13 particles with the Coulomb repulsion 1/r in a periodic 2D cell

13 identical classical particles lie in a periodic cell of area 13, which is a 60° rhombus. They and their images interact by v(r) = 1/r, in a uniform neutralizing background. Enclose e₀, the least value of the energy per particle e.

Bounds, including the one on the difference from the infinite crystal, are rounded outwards (lower ones down, upper ones up) after allowing for numerical error, which can move even a round value. Gaps come from the printed bounds.

The edges are 3.874, 3.874, and the wave exp(2πik·x) with indices (n₁ n₂) has k² = q/11.258, where q = n₁² + n₂² − n₁n₂. Take Ewald's split v = s + w with s = erfc(√π r)/r, and let a hat denote the Fourier transform. Then e = b + ½ Σ s(r) + ½ Σ m ŵ(k). The first sum is over a particle's partners and images, averaged over particles, and the second over k ≠ 0, with m = |Σ exp(2πik·x)|²/169. The constant is b = [−ŝ(0) − w(0)]/2 = −2. Both sums are nonnegative, so e₀ ≥ −2.0001.

A Bravais lattice fits if its reciprocal basis has integer indices with determinant ±13. The best found are:
basis | q | first three r (partners) | ½ Σ s | ½ Σ m ŵ | e, at most
(1 4) (4 3) | 13, 13 | 1.075 (6), 1.861 (6), 2.149 (6) | 0.0197421053 | 0.0197421053 | −1.960515789
(1 3) (5 2) | 7, 19 | 0.789 (2), 1.299 (2), 1.366 (2) | 0.0624 | 0.0624 | −1.8752
(1 2) (7 1) | 3, 43 | 0.516 (2), 1.032 (2), 1.549 (2) | 0.389 | 0.389 | −1.222
(1 0) (7 13) | 1, 127 | 0.298 (2), 0.596 (2), 0.894 (2) | 1.784 | 1.784 | 1.57
None of 304 numerical descents beats the first.

Following Delsarte and Yudin, move a function g(x) = Σ g_k cos(2πk·x)/13 from the first sum to the second. Both stay nonnegative if g lies below s summed over images and g_k ≥ −ŵ(k), and the bound rises by [g₀ − g(0)]/2. Linear programs find g, and Taylor bounds on boxes prove the inequality. Gaps are relative to the 0.0395 between b and the upper bound. Unused waves have g_k = 0, so their ½ Σ m ŵ is dropped, which is listed for the best trial on the same scale. The relaxed (dual) optimum can give an unused wave an impossible m ≤ −0.002, and the first with k² < 5.5 is named.
q up to | waves | lower bound | gap | dropped | violated | seconds
3 | 12 | −1.9955 | 89% | 50% | m(2 2) = −0.35 | 0.1
7 | 30 | −1.9816 | 53% | 50% | m(3 3) = −0.14 | 0.1
12 | 42 | −1.9803 | 50% | 50% | – | 0.08
25 | 90 | −1.96052091 | 0.013% | under 0.1% | – | 0.2 (second of two passes)
37 | 138 | no gain | – | under 0.1% | – | 0.07
52 | 198 | −1.960515860 | 0.00018% | under 0.1% | – | 0.07 (second of two passes)
So −1.960515860 ≤ e₀ ≤ −1.960515789. The smallest gaps also reflect the solver's tolerance, which tightens from row to row.

Some waves of the best certificate, with m averaged over those related by symmetry (uncertified; 0 means zero within the solvers' tolerance):
indices | number | q | k | ŵ | ŵ + g_k | m, relaxed | m, trial
(1 1) | 6 | 1 | 0.298 | 1.53 | 1.55 | 0 | 0
(2 1) | 6 | 3 | 0.516 | 0.379 | 0.372 | 0 | 0
(2 2) | 6 | 4 | 0.596 | 0.227 | 0.210 | 0 | 0
(3 2) | 12 | 7 | 0.789 | 0.0610 | 0.0388 | 0 | 0
(3 3) | 6 | 9 | 0.894 | 0.0280 | 0.00869 | 0 | 0
(4 2) | 6 | 12 | 1.032 | 0.00935 | 2.0×10⁻⁶ | 0 | 0
(4 3) | 12 | 13 | 1.075 | 0.00658 | 0 | 0.50 | 0.50
(4 4) | 6 | 16 | 1.192 | 0.00235 | 2.6×10⁻⁵ | 0 | 0
(5 3) | 12 | 19 | 1.299 | 0.000869 | 5.8×10⁻⁶ | 0 | 0

The infinite triangular crystal has e = −1.960515789. The trial matches that, and nothing in this cell is more than 7.1×10⁻⁸ lower.